Three lower bounds compared for a well between two plateaus

A particle on the line has H = −d²/dx² + V with V = 2 tanh⁴x + 4 tanh²x + 4 tanh x (ħ²/2m = 1). E₀ is its lowest energy. Bound E₀ by a solvable potential, by a factorization and by Temple's inequality.

Bounds are rounded outwards (lower ones down, upper ones up), and energy variances are rounded up. Gaps, percentages and ratios of misses come from the rounded numbers as printed.

Put t = tanh x ∈ (−1, 1), so that t′ = 1 − t² and V = 2t⁴ + 4t² + 4t, which tends to 2 on the left and 10 on the right.

The Rosen–Morse potential V₀ = 6t² + 4t has levels eₙ = 6 − (2 − n)² − 4/(2 − n)² while 2 − n > √2, and a continuum from 2. Since
  V − V₀ + 1/2 = 2t⁴ − 2t² + 1/2 = 2(t² − 1/2)² ≥ 0
min–max gives E₀ ≥ 1 − 1/2 = 1/2.

For real W(x), integrating ‖ψ′ + Wψ‖² by parts gives H = A†A + U, with A = d/dx + W and U = V + W′ − W². As A†A ≥ 0, E₀ ≥ inf U, and a number lies under U if the difference can be written with no negative term. With W = kt² + bt + a, U = (2 − k²)t⁴ − (2bk + 2k)t³ + (−2ak − b² − b + 4)t² + (−2ab + 2k + 4)t + b − a², and inf U is largest near a = 0.995, b = 1.65 and k = −0.444. For W = −2t²/5 + 33t/20 + 1,
  W′ = 4t³/5 − 33t²/20 − 4t/5 + 33/20 and W² = 4t⁴/25 − 33t³/25 + 769t²/400 + 33t/10 + 1
  U = 46t⁴/25 + 53t³/25 + 171t²/400 − t/10 + 13/20
  U − 1027/1620 = (t + 2/3)²[(46/25)(t − 25/276)² + 29/1380] + 13t²/720 ≥ 0
so E₀ ≥ 1027/1620 > 0.6339.

Let E₁ be the bottom of the rest of the spectrum. The Rosen–Morse potential V₀ = 70t²/9 + 28t/9 has levels eₙ = 70/9 − (7/3 − n)² − (196/81)/(7/3 − n)² while 7/3 − n > √14/3, and a continuum from 14/3. Since
  V − V₀ + 8/3 = 2t⁴ − 34t²/9 + 8t/9 + 8/3 = (t + 1)[(t + 1)[2(t − 1)² + 2/9] + 4/9] ≥ 0
min–max gives E₁ ≥ 167/36 − 8/3 = 71/36 > 19/10. If E₁ ≥ ρ, then (H − E₀)(H − ρ) ≥ 0, so a state of mean energy η < ρ and variance σ² gives Temple's bounds η − σ²/(ρ − η) ≤ E₀ ≤ η.

For ψ = (1 − t/10)φ with φ = e^(−x) sech²x, (H − 1)ψ = (−t⁵/5 + 2t⁴ + 4t³/5 − 9t²/5 − 3t/5 − 1/5)φ. Averaging over the normalized φ², (n + 4)⟨tⁿ⁺¹⟩ = n⟨tⁿ⁻¹⟩ − 2⟨tⁿ⟩, so ⟨t⟩ = −1/2, ⟨t²⟩ = 2/5, ⟨t³⟩ = −3/10, ⟨t⁴⟩ = 9/35, ⟨t⁵⟩ = −3/14, ⟨t⁶⟩ = 4/21, ⟨t⁷⟩ = −1/6, ⟨t⁸⟩ = 5/33, ⟨t⁹⟩ = −3/22 and ⟨t¹⁰⟩ = 18/143. Then
  ‖ψ‖² = ⟨t²/100 − t/5 + 1⟩ = 1/250 + 1/10 + 1 = 138/125
  (ψ, (H − 1)ψ) = ⟨t⁶/50 − 2t⁵/5 + 48t⁴/25 + 49t³/50 − 87t²/50 − 29t/50 − 1/5⟩ = 2/525 + 3/35 + 432/875 − 147/500 − 87/125 + 29/100 − 1/5 = −1663/5250
  ‖(H − 1)ψ‖² = ⟨t¹⁰/25 − 4t⁹/5 + 92t⁸/25 + 98t⁷/25 − 158t⁶/25 − 26t⁵/5 + 37t⁴/25 + 46t³/25 + 27t²/25 + 6t/25 + 1/25⟩ = 18/3575 + 6/55 + 92/165 − 49/75 − 632/525 + 39/35 + 333/875 − 69/125 + 54/125 − 3/25 + 1/25 = 41072/375375
so η = 1 + (−1663/5250)/(138/125) = 4133/5796 and σ² = (41072/375375)/(138/125) − (1663/5796)² < 0.0168. Thus E₀ ≥ 4133/5796 − 0.0168/(19/10 − 4133/5796) > 0.6989.

So 0.6989 ≤ E₀ ≤ 0.7131, a gap of 1.1% of the binding energy (1.29 below the continuum at 2). Numerically (uncertified) E₀ ≈ 0.70971. On the same scale the lower bounds 0.5000, 0.6339 and 0.6989 miss it by 16%, 5.9% and 0.84%, and the upper by 0.26%. Here Temple's inequality comes 0.07581/0.01081 ≈ 7.0 times closer than the factorization.